Enclosing the natural occupation numbers of salicylaldehyde

Salicylaldehyde, C₇H₆O₂, has the SMILES O=Cc1ccccc1O, whose order numbers its heavy atoms. It is held planar, with these (y, z) in Å: O1 (0.17, 3.03), C2 (0.90, 2.03), C3 (0.41, 0.66), C4 (1.32, −0.42), C5 (0.86, −1.73), C6 (−0.52, −1.97), C7 (−1.44, −0.93), C8 (−0.99, 0.40), O9 (−1.89, 1.39), H on O9 (−1.39, 2.25). The other hydrogens lie on the outer bisectors, with C–H = 1.09 Å. Ĥ is the Coulomb Hamiltonian of 8 of its 10 valence π electrons (56 electrons in all are frozen) in 8 orbitals: π₂² π₃² π₄² π₅² of Hartree–Fock (RHF) in 6-31G, and the 4 virtual π combinations closest to the STO-3G space. Its rounded integrals define a finite-basis problem, not the continuum one. Energies are in mEh, with totals counted from E(RHF) = −418.124 Eh. The Fock levels are π₂ −548 (43% on O1), π₃ −492 (22% on C5), π₄ −367 (27% on C3), π₅ −329 (30% on C5), π₆ 124 (29% on C2), π₇ 218 (27% on C8), π₈ 275 (30% on C2) and π₉ 444. Percentages are uncertified weights of orbitals on atoms and, below, of vectors in excitations i → a of the RHF determinant (only the largest are listed).

ψ is the lowest of 1764 ¹A′ states (in Cs), and n₁ ≥ … ≥ n₈ are the eigenvalues of its spin-summed one-electron density matrix. Given sharp floors L under its energy and β under the next level, bound them from the energies E and occupations of trial states φ: the normalized Møller–Plesset wavefunctions through a given order. Bounds are rounded outwards. Widths are taken from the printed bounds; other table entries, intermediate steps and diagnostics use unrounded values.

As an exception, sums of occupations come from their rounded bounds. The margin (±) from Weyl's inequality is rounded up.

The second ¹A′ level (54% π₅ → π₆), rounded down, is β = 144. A verified Cholesky factorization of Ĥ − β plus a rank-one term proves that only ψ lies below it (this step needs the whole matrix, and is not timed below). A converged Temple bound gives L ≈ −77.9732. By Eckart, the angle between φ and ψ has sin²θ ≤ (E − L)/(β − L). Half of any orbital's occupation is a probability, sin²α, and no measurement separates two states by more than their angle, so α moves by at most θ. By min–max this holds for each n_k.

Order 2 lies 4.8321 above L, so θ ≤ arcsin √(4.8321/221.973) ≈ 0.1481. Its n₅ = 0.0492 has α = 0.1576, so ψ's lies between 2 sin²(0.1576 − θ) and 2 sin²(0.1576 + θ), in [0.0001, 0.1812]. Its n₄ = 1.9543 has α = 1.4191, so ψ's lies between 2 sin²(1.4191 − θ) and 2 sin²(1.4191 + θ), in [1.825, 2]. Weyl's inequality with the trace distance gives only n₅ = 0.0492 ± 0.296, which does not even prove it positive. The last column divides by the uncertified true n₅ = 0.0800.
φ | dimension | ms to find φ | E − L | θ ≤ | true θ (uncertified) | n₄ of φ | of ψ | n₅ of φ | of ψ | width/n₅
RHF | 1 | <0.1 | 78.0 | 0.635 | 0.33 | 2 | [1.297, 2] | 0 | [0, 0.703] | 8.8
order 1 | 153 | 2 | 16.2 | 0.274 | 0.17 | 1.9741 | [1.714, 2] | 0.0278 | [0, 0.292] | 3.6
order 2 | 1195 | 3 | 4.83 | 0.149 | 0.096 | 1.9543 | [1.825, 2] | 0.0492 | [0.0001, 0.1812] | 2.3
order 3 | 1747 | 5 | 1.56 | 0.0839 | 0.054 | 1.9417 | [1.872, 1.985] | 0.0624 | [0.017, 0.134] | 1.5
order 4 | 1764 | 7 | 0.503 | 0.0477 | 0.030 | 1.9341 | [1.895, 1.964] | 0.0703 | [0.039, 0.110] | 0.89
order 6 | 1764 | 10 | 0.0478 | 0.0147 | 0.0088 | 1.9270 | [1.915, 1.938] | 0.0774 | [0.066, 0.090] | 0.30
order 8 | 1764 | 14 | 0.00381 | 0.00415 | 0.0023 | 1.9249 | [1.9217, 1.9281] | 0.0795 | [0.0762, 0.0828] | 0.083

With order 8's θ ≤ 0.00415:
occupation | φ's natural orbital | in φ | α | in ψ
n₁ | 53% π₃ | 1.9815 | 1.4746 | [1.9799, 1.9831]
n₂ | 55% π₂ | 1.9529 | 1.4168 | [1.9503, 1.9554]
n₃ | 72% π₅ | 1.9308 | 1.3837 | [1.9277, 1.9339]
n₄ | 77% π₄ | 1.9249 | 1.3758 | [1.9217, 1.9281]
n₅ | 75% π₆ | 0.0795 | 0.2007 | [0.0762, 0.0828]
n₆ | 79% π₇ | 0.0666 | 0.1835 | [0.0636, 0.0697]
n₇ | 87% π₈ | 0.0429 | 0.1470 | [0.0405, 0.0454]
n₈ | 96% π₉ | 0.0208 | 0.1020 | [0.0191, 0.0225]

The weak occupations, from n₅ on, add up to [0.199, 0.221], while 8 less the others gives [0.199, 0.221]. Between 0.02 and 1.98, a common rule for choosing active orbitals, lie n₂ to n₇, and n₁ and n₈ remain undecided. Lowering L by 0.1 would widen n₅ to [0.063, 0.098], by 1 to [0.035, 0.141] and by 10 to [0, 0.318].